The best shape of cluster for the spinless t–V model on the triangular lattice at n = 1/3

Spinless fermions move on an infinite two-dimensional lattice. The bond vectors, in the lattice basis, are (1,0), (0,1), (1,1). Each site has six bonds.

  H = Σ_bonds [−t T_ij + V n_i n_j],

with T_ij = c†_i c_j + h.c. and n_i = c†_i c_i. Here t = 1 and V = 1.5. There are n = 1/3 fermions per site, and e is the ground-state energy per site.

Which of these clusters of six sites gives the highest lower bound on e? Sites are named by position, so 10 is the site at (1,0).
  (a) 01 02 10 11 13 22
  (b) 00 01 02 10 21 22
  (c) 00 02 11 12 21 23
  (d) 01 02 10 11 21 22
  (e) 00 01 02 10 11 22
  (f) 00 01 02 10 11 21
  (g) 00 01 02 10 11 12
  (h) 00 01 10 11 12 21
  (i) 00 01 02 11 12 22

Bounds are rounded outwards (lower ones down, upper ones up). Gaps come from the printed numbers.

Averaging a ground state over the lattice's symmetries keeps its energy and gives equivalent terms equal means. So if a cluster operator h has the same total coefficient, for each type of term, as one cell of H − μ Σ n_i, then e − (1/3)μ = ⟨h⟩, which is at least the lowest level λ of h over all sectors of particle number. Each bound has its own best μ, and a cluster's means refer to a mixture of the lowest states of h with the right density. A cell has three bonds, so with the sites numbered as listed, equal weights are:
cluster | bonds | shape | weight of a bond | of a site
(a) | 12 14 25 34 46 | tree | 3/5 | 1/6
(b) | 12 14 23 45 56 | path | 3/5 | 1/6
(c) | 13 24 34 35 46 | tree | 3/5 | 1/6
(d) | 12 14 34 35 45 46 56 | two triangles, two dangling sites | 3/7 | 1/6
(e) | 12 14 15 23 25 45 56 | two triangles, two dangling sites | 3/7 | 1/6
(f) | 12 14 15 23 25 45 46 56 | three triangles, one dangling site | 3/8 | 1/6
(g) | 12 14 15 23 25 26 36 45 56 | four triangles | 1/3 | 1/6
(h) | 12 13 14 24 25 34 36 45 46 | four triangles | 1/3 | 1/6
(i) | 12 14 23 24 25 35 45 46 56 | four triangles | 1/3 | 1/6

Upper bounds come from trial states. Uncorrelated sites, filled at random, have energy 0.5. A Hartree–Fock state with about equal densities on all sites gives e ≤ −0.6390. Separate strips holding 8/9 of the bonds, in matrix-product states of bond dimension 50, give e ≤ −0.5612. A gap is the distance from a lower bound to −0.6390, relative to the energy 0.5 + 0.6390 = 1.1390 gained over the uncorrelated sites.

Each bound is at its best μ. N lists the particle numbers in one optimal mixture, with uncertified probabilities.
cluster | equal weights | optimized weights | gap | N | seconds
(a) | −1.7446 | −1.4589 | 72% | 1 (0.15), 2 (0.72), 3 (0.11), 4 (0.02) | 0.1
(b) | −1.7557 | −1.6390 | 88% | 2 | 0.1
(c) | −1.6109 | −1.3983 | 67% | 1 (0.04), 2 (0.94), 4 (0.02) | 0.1
(d) | −1.5094 | −1.1485 | 45% | 1 (0.115), 2 (0.778), 3 (0.099), 4 (0.008) | 0.1
(e) | −1.3421 | −1.1481 | 45% | 1 (0.05), 2 (0.90), 3 (0.05) | 0.2
(f) | −1.3661 | −1.1036 | 41% | 1 (0.053), 2 (0.894), 3 (0.053) | 0.2
(g) | −1.3298 | −1.0717 | 38% | 1 (0.055), 2 (0.890), 3 (0.055) | 0.1
(h) | −1.2354 | −0.9841 | 30% | 1 (0.235), 2 (0.530), 3 (0.235) | 0.1
(i) | −1.0911 | −1.0383 | 35% | 2 | <0.1

Cluster (h) is best after optimization, while with equal weights (i) is best. Here a cluster with more bonds always gives the better optimized bound. Reweighting helps (d) most, by 0.3609.

The weights of (b), at μ = −1.23, round to
  h = −1.59(T_12 + T_45)/2 − T_14 − 0.41(T_23 + T_56)/2 + 1.81(n_1 n_2 + n_4 n_5)/2 + 1.5 n_1 n_4 + 1.19(n_2 n_3 + n_5 n_6)/2 + 1.08(n_1 + n_4)/2 + 0.41(n_2 + n_5)/2 − 0.26(n_3 + n_6)/2.
With 0, 1, 2, … fermions the lowest levels are about 0.00, −1.00, −1.229, −1.228, −0.50, 1.53, 5.73. The proved minimum gives e ≥ −1.2290 − 1.23 × 1/3 = −1.6390.

The weights of (i), at μ = 1.28, round to
  h = −2.18(T_12 + T_14 + T_23 + T_35 + T_46 + T_56)/6 − 0.82(T_24 + T_25 + T_45)/3 + 0.5(n_1 n_2 + n_1 n_4 + n_2 n_3 + n_3 n_5 + n_4 n_6 + n_5 n_6)/6 + 4(n_2 n_4 + n_2 n_5 + n_4 n_5)/3 + 0.48(n_1 + n_3 + n_6)/3 − 1.76(n_2 + n_4 + n_5)/3.
The levels are about 0.00, −1.459, −1.465, −1.416, −0.73, 0.64, 3.22. The proved minimum gives e ≥ −1.4650 + 1.28 × 1/3 ≥ −1.0384. Keeping more decimals of the minimum gives −1.0383.

For (h), at μ = 1.65, h is the sum over rows of the coefficient times the average of the operators.
operators | equal share | mean at equal shares (uncertified) | optimized coefficient, rounded
T_ij, total −3:
  T_12, T_13 | 2/9 | 0.35 | −0.32
  T_14 | 1/9 | 0.37 | −0.46
  T_24, T_34 | 2/9 | 0.41 | −0.97
  T_25, T_36 | 2/9 | 0.80 | −0.09
  T_45, T_46 | 2/9 | 0.32 | −1.16
n_i n_j, total 4.5:
  n_1 n_2, n_1 n_3 | 2/9 | 0.03 | 0.33
  n_1 n_4 | 1/9 | 0.00 | 0.91
  n_2 n_4, n_3 n_4 | 2/9 | 0.05 | 1.77
  n_2 n_5, n_3 n_6 | 2/9 | 0.002 | 0.34
  n_4 n_5, n_4 n_6 | 2/9 | 0.06 | 1.15
n_i, total −1.65:
  n_1 | 1/6 | 0.16 | −0.37
  n_2, n_3 | 1/3 | 0.42 | −0.68
  n_4 | 1/6 | 0.22 | −0.3
  n_5, n_6 | 1/3 | 0.39 | −0.3
The levels are about 0.00, −1.531, −1.535, −1.536, −1.40, −1.09, 2.85. The proved minimum gives e ≥ −1.5362 + 1.65 × 1/3 = −0.9862. A separate certificate, not shown, has less rounded coefficients, and its own minimum over all particle numbers gives −0.9841. Equal weights let ⟨T_25⟩ exceed ⟨T_45⟩ by 0.48, and the optimum brings both to about 0.41.

The gap 0.3451 of (h) splits among the terms of H by the difference of their uncertified means:
term | coefficient per site | mean in the bound | in the best trial state | part of the gap
T_ij | −3 | 0.4113 | 0.3371 | 0.223
n_i n_j | 4.5 | 0.0555 | 0.0827 | 0.122

Two shapes can share H, each adding its own λ. Pairing (h) with (a), (b), (c), (d), (e), (f), (g) or (i) gains nothing at this precision.

Result: −0.9841 ≤ e ≤ −0.6390, a gap of 30%. The lower bound comes from the separate certificate for cluster (h).

With V set to zero, the optimized bounds become (a) −1.6005, (b) −1.7321, (c) −1.5812, (d) −1.3808, (e) −1.3805, (f) −1.3405, (g) −1.3160, (h) −1.2586 and (i) −1.2808, so the lead is unchanged.